Is there a gap in a qubit chain with the moves 001 ↔ 100 and 011 ↔ 101?

Each site of an infinite chain has the states |0⟩, |1⟩, and H = Σhᵢ, where hᵢ acts on 3 consecutive sites as P₁ + P₂ + P₃, with orthogonal projectors on
P₁: |001⟩ − |100⟩
P₂: 3|011⟩ − |101⟩
P₃: the span of |010⟩, |110⟩, |111⟩
Bound Δ, the infimum of the positive spectrum over all finite defects and domain walls between zero-energy states.

All bounds are rounded outwards (lower ones down, upper ones up). The percentage width comes from the printed bounds, as does the percentage after “at least”, which is rounded down.

The moves conserve the count N(1). Up to period 3, the repeating pattern on which no term acts is 0.

Upper bounds. H maps a finite defect in such patterns only to other shapes and positions of it, and any positive level among these is at least Δ (z is the Bloch phase per step, tried at ±1). A search of hundreds of defects for low levels gave this example:
- …000 1 000… only hops, in steps of 2. On it 2H = 4 − z − z⁻¹. At z = 1 this is 1.

On 4 sites, h₁+h₂ splits the strings on which it acts into connected classes:
0001 0100 (and 1 more with this spectrum): [[1,−1], [−1,3]]/2, characteristic polynomial 2x² − 4x + 1, eigenvalues (2 − √2)/2, (2 + √2)/2
0011 0101 1001 1100: [[14,−3,−5,0], [−3,11,0,0], [−5,0,10,−5], [0,0,−5,15]]/10, characteristic polynomial (x − 1)(x − 2)(10x² − 20x + 7), eigenvalues (10 − √30)/10, 1, (10 + √30)/10, 2
0110 1010: [[19,−3], [−3,11]]/10, eigenvalues 1, 2
0111 1011 1101: [[19,−3,0], [−3,10,−3], [0,−3,11]]/10, eigenvalues 7/10, 13/10, 2
1110 (and 1 more with this spectrum): 2

On 5 sites, h₁+h₂+h₃ has these lowest classes:
00001 00100 10000: [[1,−1,0], [−1,4,−1], [0,−1,1]]/2, characteristic polynomial (2x − 1)(2x² − 5x + 1), eigenvalues (5 − √17)/4, 1/2, (5 + √17)/4
00010 01000: [[3,−1], [−1,3]]/2, eigenvalues 1, 2
00011 00101 01001 01100 10001 10100: [[14,−3,−5,0,0,0], [−3,16,0,0,−5,0], [−5,0,20,−5,0,0], [0,0,−5,24,0,−3], [0,−5,0,0,10,−5], [0,0,0,−3,−5,16]]/10, characteristic polynomial 400x⁶ − 4000x⁵ + 15960x⁴ − 32320x³ + 34705x² − 18470x + 3719, eigenvalues 0.499, 1.03, 1.49, 2.05, …
00110 01010 10010 11000: [[24,−3,−5,0], [−3,21,0,0], [−5,0,20,−5], [0,0,−5,15]]/10, characteristic polynomial 40x⁴ − 320x³ + 928x² − 1152x + 513, eigenvalues 1.12, 1.82, 2.18, 2.88
00111 01011 01101 10011 10101 11001 11100: [[24,−3,0,−5,0,0,0], [−3,20,−3,0,0,0,0], [0,−3,20,0,−3,0,0], [−5,0,0,19,−3,−5,0], [0,0,−3,−3,12,0,0], [0,0,0,−5,0,20,−5], [0,0,0,0,0,−5,25]]/10, eigenvalues 0.925, 1.36, 1.69, 1.96, …
01111 10111 11011 11101: [[29,−3,0,0], [−3,20,−3,0], [0,−3,20,−3], [0,0,−3,21]]/10, characteristic polynomial (x − 2)(x − 3)(50x² − 200x + 191), eigenvalues (20 − 3√2)/10, 2, (20 + 3√2)/10, 3

A short certificate, checked exactly, is M = 0.35{h₁,h₂} + 0.65{h₂,h₃} + {h₁,h₃} + ΣᵢΣ_P aᵢ(P) Pᵢ ≥ 0, where h = ΣP:
projector | a₁, a₂, a₃ | 1 − Σa
P₁ | 0.3, −1, 0.95 | 0.75
P₂ | −0.4, 0, 0.65 | 0.75
P₃ | 0.16, 0.23, −0.14 | 0.75
The anticommutators have total weight 1 at each distance up to 2, as in H², and farther terms commute and have products ≥ 0. So the translates of M add up to at most H² − 0.75H, and Δ ≥ 0.75.

Lower bounds. Let εₘ be the least nonzero level of m consecutive terms with open ends. Terms more than 2 apart commute, so their products are ≥ 0, and ‖h‖ ≤ 1. Squaring the block and adding its translates, as Knabe did, then gives Δ ≥ (mεₘ − 2²)/(m − 2), which no length below makes positive. More flexibly, a semidefinite program makes Σᵢⱼhᵢhⱼ/(m − |i − j|) − γΣhᵢ/m + Y⊗1 − 1⊗Y ≥ 0 on the block, where Y acts on the excited states of m − 1 terms, within each class of strings that they connect. Over all translates Y cancels and only distant products are missing, so H² ≥ γH and Δ ≥ γ.
m | largest matrix | εₘ ≥ | in the class of | unknowns in Y | γ | seconds
3 | 7 | 0.2192 | 00001 | 27 | 0.999999 | 0.07
4 | 13 | 0.3285 | 000001 | – | not run | 0.01
5 | 24 | 0.2928 | 0000001 | – | not run | 0.01
6 | 46 | 0.3327 | 00000001 | – | not run | 0.02
7 | 86 | 0.3192 | 000000001 | – | not run | 0.04
8 | 166 | 0.3332 | 0000000001 | – | not run | 0.1
9 | 314 | 0.3285 | 00000000001 | – | not run | 0.3

What mattered at m = 3. Each version of that inequality is limited by a worst block state (uncertified), whose products at distance 0, 1, … add up to about the best γ, in units of its energy. With Y = 0 it has 50, ≈0, 50% of its energy on successive terms, whereas Y forces equal shares.
version | % of its energy in the leading parts of h | products by distance | γ
Y = 0 | P₁: 100 | 1.000, ≈0, −1.500 | none
full | P₃: 100 | 1.000, ≈0, ≈0 | 0.999999

So 0.999999 ≤ Δ ≤ 1, a width of under 0.001% of the upper bound. The level ε₉ ≤ 0.3286, with 29, 16, 2, 3, ≈0, 3, 2, 16, 29% of its energy on successive terms, lies at least 67% below Δ: the ends put it inside the bulk gap.